The Neumann gap of a polyomino of 21 squares

· · A B · · · ·
· C D · · E F ·
· · G · · · H I
· · J K L M N ·
· · O P · Q · ·
· R S · · · · ·
T U · · · · · ·

With ∂ψ/∂n = 0 on the boundary of these 21 unit squares, the continuum −∇² has λ₁ = 0. Bound λ₂. How good are the upper bounds from its area and moments?

Bounds are rounded outwards (lower ones down, upper ones up). Widths and ratios come from the printed bounds.

Let m be the mean of ψ on a square. Over adjacent pairs, Σ(m − m′)² ≤ ∫|∇ψ|², and the variance within the squares is at most ∫|∇ψ|²/π². Adding the variances between and within them gives 1/λ₂ ≤ 1/a + 1/π², where a is the gap of the squares' graph Laplacian.

Dropping JO leaves a tree. Join every pair of squares by its path. By Cauchy–Schwarz, 21/a is at most the largest total length of the paths through one link.

link | smaller side | sizes | each side's summed distances to it | total length
KL | EFHILMNQ | 8, 13 | 21, 40 | 8×13 + 13×21 + 8×40 = 697
LM | EFHIMNQ | 7, 14 | 14, 53 | 7×14 + 14×14 + 7×53 = 665
KP | OPRSTU | 6, 15 | 15, 48 | 6×15 + 15×15 + 6×48 = 603
JK | ABCDGJ | 6, 15 | 13, 50 | 6×15 + 15×13 + 6×50 = 585
OP | ORSTU | 5, 16 | 10, 63 | 5×16 + 16×10 + 5×63 = 555
MN | EFHIN | 5, 16 | 8, 68 | 5×16 + 16×8 + 5×68 = 548
GJ | ABCDG | 5, 16 | 8, 65 | 5×16 + 16×8 + 5×65 = 533
OS | RSTU | 4, 17 | 6, 79 | 4×17 + 17×6 + 4×79 = 486
HN | EFHI | 4, 17 | 4, 84 | 4×17 + 17×4 + 4×84 = 472
DG | ABCD | 4, 17 | 4, 81 | 4×17 + 17×4 + 4×81 = 460
RS | RTU | 3, 18 | 3, 96 | 3×18 + 18×3 + 3×96 = 396
RU | TU | 2, 19 | 1, 114 | 2×19 + 19×1 + 2×114 = 285
FH | EF | 2, 19 | 1, 102 | 2×19 + 19×1 + 2×102 = 261
AD | AB | 2, 19 | 1, 99 | 2×19 + 19×1 + 2×99 = 255
TU | T | 1, 20 | 0, 133 | 20 + 133 = 153
EF | E | 1, 20 | 0, 121 | 20 + 121 = 141
AB | B | 1, 20 | 0, 118 | 20 + 118 = 138
HI | I | 1, 20 | 0, 104 | 20 + 104 = 124
CD | C | 1, 20 | 0, 101 | 20 + 101 = 121
MQ | Q | 1, 20 | 0, 80 | 20 + 80 = 100

So a ≥ 21/697 and λ₂ ≥ 0.0300. The full Laplacian has the diagonal (2, 1, 1, 3, 1, 2, 2, 3, 1, 3, 3, 2, 3, 2, 3, 2, 1, 2, 2, 1, 2). With 0.0506 taken off it, the pivots are 1.95, 0.436, 0.949, 0.780, 0.949, 0.896, 0.668, 1.83, 0.404, 1.45, 2.26, 1.51, 2.29, 0.230, 1.94, 0.153, −2.46, 1.95, 0.689, 0.949, 0.0012. Only Q's is negative, so a > 0.0506 and λ₂ ≥ 0.0503. From above, try a bilinear ψ with these corner values:

  ·   · −16 −17 −17   ·   ·   ·   ·
  · −15 −15 −16 −17  24  24  23   ·
  · −15 −13 −13   ·  24  23  22  21
  ·   ·  −9  −7   1   8  17  20  22
  ·   ·  −7  −6  −2  10  14  17   ·
  ·  −9  −8  −7  −5  13  12   ·   ·
−10 −10  −9  −8   ·   ·   ·   ·   ·
−10 −10 −10   ·   ·   ·   ·   ·   ·

Summed from A to U, ∫|∇ψ|² = (12 + 4 + 16 + 40 + 4 + 12 + 160 + 118 + 12 + 28 + 238 + 568 + 280 + 108 + 12 + 82 + 40 + 12 + 12 + 0 + 4)/6 = 881/3, ∫ψ² = (9222 + 10102 + 7576 + 7330 + 20308 + 19050 + 4048 + 15184 + 16260 + 1906 + 556 + 928 + 5536 + 10458 + 1770 + 940 + 5416 + 2922 + 2310 + 3600 + 3424)/36 = 74423/18 and ∫ψ = 11/4. Without its mean, ψ gives λ₂ ≤ 0.0711. On triangles of diameter h, Crouzeix–Raviart elements with Liu's correction, and conforming linear ones, give these lower and upper bounds:

h | edges | lower | upper | width/upper | time
1 | 147 | 0.0555 | 0.0720 | 23% | 10 ms
1/2 | 546 | 0.0597 | 0.0664 | 10% | 30 ms
1/4 | 2100 | 0.0616 | 0.0643 | 4.2% | 50 ms
1/8 | 8232 | 0.0624 | 0.0635 | 1.7% | 0.4 s (also bounding λ₃ to λ₆)

From the picture's lower left corner, the centroid is (157/42, 155/42), the variances of x and y are 7019/1764 and 5627/1764, and their covariance is 547/441. So 4x + 3y, less its mean, gives λ₂ ≤ 0.205, which is 3.2 times the table's 0.0635. The disc of equal area (Szegő–Weinberger) gives 1.8412²π/21 ≤ 0.508, or 8.0 times.